Ground-state bootstrap of three planar rotors with cosine coupling

The angles φⱼ have period 2π, and nⱼ = −i ∂/∂φⱼ has no cut-off. H = n₁² + n₂² + n₃² + V, with
  V = −2 cos 2φ₁ + cos(φ₁ + φ₃) − 6 cos 2φ₂ − 2 cos(φ₂ + φ₃) − 4 cos 2φ₃.
Bound the ground energy E₀ on both sides.

Bounds are rounded outwards (lower ones down, upper ones up). Gaps and growth factors come from the printed numbers.

The ground state is invariant under (φ₁, φ₂, φ₃) → (−φ₁, −φ₂, −φ₃) and (φ₁, φ₂, φ₃) → (φ₁ + π, φ₂ + π, φ₃ + π). For an angle θ, write i[H, θ] = 2κm with [θ, m] = i, and V′ = i[m, V]. The stationarity of m sin tθ is the recursion 2κt⟨m cos tθ m⟩ = ⟨V′ sin tθ⟩ − ½κt³⟨cos tθ⟩. For instance, at t = 1:
  θ = 2φ₁: κ = 4, m = 0.5n₁, V′ = 2 sin 2φ₁ − 0.5 sin(φ₁ + φ₃)
    ⟨m cos θ m⟩ = (4 − 8⟨cos 2φ₁⟩ − ⟨cos(φ₁ − φ₃)⟩ − 4⟨cos 4φ₁⟩ + ⟨cos(3φ₁ + φ₃)⟩)/32
  θ = φ₁ + φ₃: κ = 2, m = 0.5n₁ + 0.5n₃, V′ = 2 sin 2φ₁ − sin(φ₁ + φ₃) + sin(φ₂ + φ₃) + 4 sin 2φ₃
    ⟨m cos θ m⟩ = −0.125 − 0.25⟨cos(φ₁ + φ₃)⟩ + 0.75⟨cos(φ₁ − φ₃)⟩ + 0.125⟨cos(φ₁ − φ₂)⟩ − 0.25⟨cos(3φ₁ + φ₃)⟩ + 0.125⟨cos(2φ₁ + 2φ₃)⟩ − 0.125⟨cos(φ₁ + φ₂ + 2φ₃)⟩ − 0.5⟨cos(φ₁ + 3φ₃)⟩
  θ = 2φ₂: κ = 4, m = 0.5n₂, V′ = 6 sin 2φ₂ + sin(φ₂ + φ₃)
    ⟨m cos θ m⟩ = (6 − 4⟨cos 2φ₂⟩ + ⟨cos(φ₂ − φ₃)⟩ − 6⟨cos 4φ₂⟩ − ⟨cos(3φ₂ + φ₃)⟩)/16

For a real periodic F, H is the local energy ε = (H exp F)/exp F plus a positive form in the operators ∂ⱼ − ∂ⱼF. Take
  F = 0.4 cos 2φ₁ − 0.1 cos(φ₁ + φ₃) + 0.8 cos 2φ₂ + 0.2 cos(φ₂ + φ₃) + 0.6 cos 2φ₃
  ∂₁F = −0.8 sin 2φ₁ + 0.1 sin(φ₁ + φ₃)
  ∂₂F = −1.6 sin 2φ₂ − 0.2 sin(φ₂ + φ₃)
  ∂₃F = 0.1 sin(φ₁ + φ₃) − 0.2 sin(φ₂ + φ₃) − 1.2 sin 2φ₃
  ε = −2.37 − 0.4 cos 2φ₁ + 0.8 cos(φ₁ + φ₃) + 0.2 cos(φ₁ − φ₃) + 0.02 cos(φ₁ − φ₂) − 2.8 cos 2φ₂ − 1.6 cos(φ₂ + φ₃) − 0.56 cos(φ₂ − φ₃) − 1.6 cos 2φ₃ + 0.32 cos 4φ₁ − 0.08 cos(3φ₁ + φ₃) + 0.01 cos(2φ₁ + 2φ₃) − 0.02 cos(φ₁ + φ₂ + 2φ₃) − 0.12 cos(φ₁ + 3φ₃) + 1.28 cos 4φ₂ + 0.32 cos(3φ₂ + φ₃) + 0.04 cos(2φ₂ + 2φ₃) + 0.24 cos(φ₂ + 3φ₃) + 0.72 cos 4φ₃
A sum of squares proves ε ≥ −8.5, so E₀ ≥ −8.5.

At level L, an operator O combines products of up to L of V's exponentials, and of up to L − 1 with one nⱼ. Every state has ⟨O†O⟩ ≥ 0, and the ground state is stationary and has ⟨O†[H, O]⟩ ≥ 0 too. The least and greatest ⟨H⟩ that they allow bound E₀, by exactly checked semidefinite duals. The gap is from the lower bound to the best trial energy, relative to the energy gained from V, −E₀ ≈ 6.99.

L | operators | lower, from ⟨O†O⟩ alone | lower | upper | gap | seconds
1 | 14 | −7.79 | −7.59 | none | 0.085 | 0.1
2 | 86 | −7.019 | −7.0040 | −1.49 | 0.0014 | 37

Trial states give E₀ ≤ −6.980 (a product state) and E₀ ≤ −6.9940 (all |nⱼ| ≤ 9). With constraints left out at level 2:

restriction | lower | distance from the best trial energy grows by
no exponential multiplies an nⱼ | −7.091 | ×9.7
no new operator uses 2φ₁ | −7.037 | ×4.3
no new operator uses 2φ₃ | −7.026 | ×3.2

The constraints bound other means too. The last two columns are uncertified.

mean of | certified at level 2, with ⟨H⟩ ≤ the trial energy | an optimum of ⟨O†O⟩ ≥ 0 at level 1 | product state
cos(φ₁ + φ₃) | [−0.778, −0.726] | −0.63 | −0.75
cos(φ₂ + φ₃) | [0.829, 0.843] | 0.72 | 0.83
cos 2φ₁ | [0.506, 0.535] | 0.58 | 0.52
cos 2φ₂ | [0.7172, 0.7238] | 0.73 | 0.72

Second-order perturbation theory gives −8.25, which is provably too low. The harmonic approximation min V + ½Σω, with min V ≈ −15 and ω ≈ 4.22, 6.09, 7.28, gives −6.205, which is provably too high.